Casimir bounds for Mn₅ as a square pyramid

Sites 1, 2, 4 are Mn³⁺ (s = 2); sites 3, 5 are Mn⁴⁺ (s = 3/2). H = Σ J Sᵢ·Sⱼ over 8 bonds (model values, cm⁻¹):
J = 60 on 2–3, 2–5, 3–4, 4–5
J = 30 on 1–5
J = 20 on 3–5
J = 10 on 1–2, 1–4
Bound E₀, the lowest of its 2000 energies, by splitting H into solvable pieces.

Bounds are rounded outwards (lower ones down, upper ones up). Gaps, the slack and its shares come from the printed numbers.

If H is a sum of pieces, E₀ is at least the sum of their lowest eigenvalues. S(A) sums the spins on the sites A, so S(A)² = Σ s(s+1) + 2Σ Sᵢ·Sⱼ. Two such spins of sizes a and b, coupled to c (written a ⊗ b → c), have S(A)·S(B) = [c(c+1) − a(a+1) − b(b+1)]/2. Images are under (2 4).

Minimizing each bond, E₀ ≥ −2×10×2×(2 + 1) − 30×(3/2)×(2 + 1) − 4×60×(3/2)×(2 + 1) − 20×(3/2)×(3/2 + 1) = −1410. That would need S₅·S(1,2,3,4) = −3×4.5 − 3.75 = −17.25, below its minimum −12.75.

A star is a site with some of its neighbours. A linear program shares the couplings among stars:
  10 S₂·S(1,3,5) ≥ −10×2×(5 + 1) = −120; likewise S₄·S(1,3,5)
  30 S₅·S(1,2,4) ≥ −30×(3/2)×(6 + 1) = −315
  20 S₅·S(2,3,4) ≥ −20×(3/2)×(11/2 + 1) = −195
  50 S₃·S(2,4) ≥ −50×(3/2)×(4 + 1) = −375
Pairs in several pieces get their full J: 50 + 10 = 60 on 2–3; 30 + 20 + 10 = 60 on 2–5 (and pairs equivalent by symmetry). So E₀ ≥ −2×120 − 315 − 195 − 375 = −1125. No weights do better: ⟨Sᵢ·Sⱼ⟩ = −4.5 on 1–2, 1–4; −3 on 1–5; −3.75 on 2–3, 2–5, 3–4, 4–5; −2.25 on 3–5 obeys all such inequalities at this energy. But it makes S(1,2,5)² = 15.75 + 2×(−4.5 − 3 − 3.75) = −6.75, below its minimum 0.75.

Adding triangles:
  10 S₅·S(1,2,4) ≥ −10×(3/2)×(6 + 1) = −105
  5 S(1,2,5)² ≥ 5×(1/2)×(3/2) = 3.75; likewise S(1,4,5)²
  5 S(2,3,5)² ≥ 0; likewise S(3,4,5)²
  50 S₃·S(2,4) ≥ −50×(3/2)×(4 + 1) = −375
  30 S₅·S(2,4) ≥ −30×(3/2)×(4 + 1) = −225
Pairs in several pieces get their full J: 3×10 = 30 on 1–5; 50 + 10 = 60 on 2–3; 30 + 3×10 = 60 on 2–5; 2×10 = 20 on 3–5 (and pairs equivalent by symmetry). Subtract the squares' s(s+1) terms, 30×3.75 + 30×6 = 292.5. So E₀ ≥ −105 + 2×3.75 − 375 − 225 − 292.5 = −990. Bicliques such as S(1,3)·S(2,4,5) gain nothing.

S(A)², S(B)² and S(A)·S(B) commute, so mixed pieces are solvable too, bonded or not:
  30 S(2,4)·S(3,5) − 5 S(2,4)² + 10 S(3,5)² is least at 4 ⊗ 3 → 1: 30×(−15) − 5×20 + 10×12 = −430
  30 S₅·S(1,2,4) + 5 S(1,2,4)² is least at 3/2 ⊗ 4 → 5/2: 30×(−7.5) + 5×20 = −125
  30 S₃·S(2,4) ≥ −30×(3/2)×(4 + 1) = −225
Pairs in several pieces get their full J: 2×30 = 60 on 2–3, 2–5; 10 − 10 = 0 on 2–4. Subtract the squares' s(s+1) terms, 5×6 + 20×3.75 = 105. So E₀ ≥ −430 − 125 − 225 − 105 = −885.

Any state's mean energy bounds E₀ from above. A collinear state with 3, 5 down frustrates 1–2, 1–4, 3–5 and gives −4×180 − 90 + 2×40 + 45 = −685. In a coupled state Sᵢ acts as gᵢS(A) (projection theorem), with g = 1 at first. Joining A to B adds the energy K times the product S(A)·S(B), where K = Σ J gᵢgⱼ over the bonds between them:
  Align S(2,4) to 4: g = 1/2.
  Align S(3,5) to 3: g = 1/2, inner bonds 20×2.25 = 45.
  S(2,4) with S(3,5), 4 ⊗ 3 → 1: product (2 − 20 − 12)/2 = −15, K = 4×60×(1/2)×(1/2) = 60, energy −900; g scales by (20 − 15)/2 = 5/2 and −3/2.
  S₁ with S(2,3,4,5), 2 ⊗ 1 → 1: product (2 − 6 − 2)/2 = −3, K = 2×10×(5/4) + 30×(−3/4) = 2.5, energy −7.5.
So E₀ ≤ 45 − 900 − 7.5 = −862.5, with S = 1.

method | certified E₀ | relative gap to −869.24
8 bonds | ≥ −1410.00 | 62%
+ 27 stars | ≥ −1125.00 | 29%
+ 4 triangles | ≥ −990.00 | 14%
+ 7 bicliques | ≥ −990.00 | 14%
3 pieces as above | ≥ −885.00 | 1.8%
SDP, ⟨O†O⟩ ≥ 0 for O linear in the spins (7 moments, <0.1 s) | ≥ −1088.14 | 25%
SDP, O quadratic (41 moments, <0.1 s) | ≥ −870.96 | 0.20%
collinear | ≤ −685.00 | 21%
coupled | ≤ −862.50 | 0.78%
diagonalization (blocks ≤ 52, <0.1 s) | −869.25 to −869.24 | 0

Uncertified ⟨Sᵢ·Sⱼ⟩, averaged over images, in the ground state (coupled state in brackets): −0.45 (−3.75) on 1–2, −0.65 (2.25) on 1–5, −3.75 (−3.75) on 2–3, −3.62 (−3.75) on 2–5, 2.15 (2.25) on 3–5. The last split's slack, −869.24 + 885 = 15.76, divides among its pieces by how far their means in that state (from unrounded correlations) exceed their minima:
piece | mean | minimum | share with images
30 S₅·S(1,2,4) + 5 S(1,2,4)² | −115.5 | −125 | 60%
30 S(2,4)·S(3,5) − 5 S(2,4)² + 10 S(3,5)² | −423.9 | −430 | 39%
30 S₃·S(2,4) | −224.87 | −225 | 1%

Diagonalization finds S = 2 for the ground state, not the coupled state's 1. It puts other total spins, led by 1, above −869.10, so at least 0.14 cm⁻¹ higher.